Sums of squares for a spin-½ chain with YXY, XX, XZ and ZX terms

Each site n ∈ ℤ has a spin ½, with Pauli matrices Xₙ, Yₙ, Zₙ, and

H = Σₙ [−YₙXₙ₊₁Yₙ₊₂ − 0.5 (XₙXₙ₊₁ + XₙZₙ₊₁ + ZₙXₙ₊₁)].

Bound the ground-state energy per site, e, by writing H as a constant plus squares.

Bounds are rounded outwards (lower ones down, upper ones up), but values after ≈ are rounded to the nearest. Gaps come from the printed numbers.

Term by term, e ≥ −2.5. Anticommuting terms do better, with a term shared among its translates where that helps: (−0.25X₁Z₂ − 0.25X₂Z₃)² = 0.125 and (−0.5X₁X₂ − 0.25Z₁X₂ − Y₂X₃Y₄ − 0.25Z₂X₃)² = 1.375, so e ≥ −√0.125 − √1.375 ≥ −1.527.

A square A†A has a nonnegative mean, and a Pauli string's lies in [−1, 1]. Write ≃ for equality once summed over translates.
A = 6 − 3X₃X₄ − 3X₃Z₄ − 4Y₁X₂Y₃ has A†A = 70 − 36X₃X₄ − 36X₃Z₄ − 48Y₁X₂Y₃ ≃ 70 − 36X₁X₂ − 36X₁Z₂ − 48Y₁X₂Y₃.
B = 6 − 3Z₁X₂ − 3Z₂X₃ − 4Y₂X₃Y₄ has B†B = 70 − 36Z₁X₂ − 36Z₂X₃ − 48Y₂X₃Y₄ ≃ 70 − 72Z₁X₂ − 48Y₁X₂Y₃.
The summand of H is then ≃ (1/72) A†A + (1/144) B†B − 35/24, so e ≥ −35/24 ≈ −1.4583.

A better choice:
C = 5 − 2X₁X₂ − 2Z₁X₂ − 2Z₂X₃ − 4Y₂X₃Y₄ has C†C = 53 − 20X₁X₂ − 20Z₁X₂ − 20Z₂X₃ − 40Y₂X₃Y₄ ≃ 53 − 20X₁X₂ − 40Z₁X₂ − 40Y₁X₂Y₃.
D = 5 − 2X₂Z₃ − 2X₃X₄ − 2X₃Z₄ − 4Y₁X₂Y₃ has D†D = 53 − 20X₂Z₃ − 20X₃X₄ − 20X₃Z₄ − 40Y₁X₂Y₃ ≃ 53 − 20X₁X₂ − 40X₁Z₂ − 40Y₁X₂Y₃.
The summand of H is then ≃ 0.0125 C†C + 0.0125 D†D − 1.325, so e ≥ −1.325.

Matrix-product states of bond dimension χ give e ≤ −0.953 (χ = 2), −1.083 (χ = 4), −1.121 (χ = 8), −1.126 (χ = 16) and −1.127 (χ = 32). From its unrounded means, the best has ⟨C†C⟩ = 7.9 and ⟨D†D⟩ = 7.9. With their weights these contribute 0.099 + 0.099 = 0.198, which up to rounding is its excess over −1.325. The best product state found has −0.811, which puts the correlation energy at about 0.316. Gaps to −1.127 below are fractions of that.

A semidefinite program finds the best squares built from all strings, of limited length, in a window of sites, with leftover terms of H bounded by their size:

most factors | most sites spanned | window | strings | e ≥ | gap | time
1 | 1 | 4 | 13 | −2.119 | 314% | 0.01 s
1 | 1 | 12 | 37 | −2.119 | 314% | 0.02 s
2 | 2 | 4 | 40 | −1.294 | 53% | 0.02 s
2 | 2 | 10 | 112 | −1.245 | 37% | 0.3 s
2 | 3 | 6 | 100 | −1.217 | 28% | 0.2 s
3 | 3 | 4 | 112 | −1.282 | 49% | 0.1 s
3 | 3 | 6 | 208 | −1.179 | 16% | 2 s
2 | 3 | 10 | 184 | −1.202 | 24% | 2 s

So −1.179 ≤ e ≤ −1.127. The lower bound comes from the row (3, 3, 6), by a separate certificate that is not printed. The row (2, 3, 6) falls from −1.217 to −1.235 when the squares may not use Yₙ anywhere, −1.226 without XₙYₙ₊₁, −1.226 without YₙXₙ₊₁, −1.226 without XₙXₙ₊₁, −1.223 without ZₙYₙ₊₂, −1.223 without YₙZₙ₊₂, −1.222 without YₙZₙ₊₁ and −1.222 without ZₙYₙ₊₁. Other strings, which it uses no more than these, were not tested.

uncertified mean | best row's optimum | trial state
YₙXₙ₊₁Yₙ₊₂ | 0.736 | 0.832
XₙXₙ₊₁ | 0.273 | 0.168
XₙZₙ₊₁ | 0.306 | 0.211
ZₙXₙ₊₁ | 0.306 | 0.211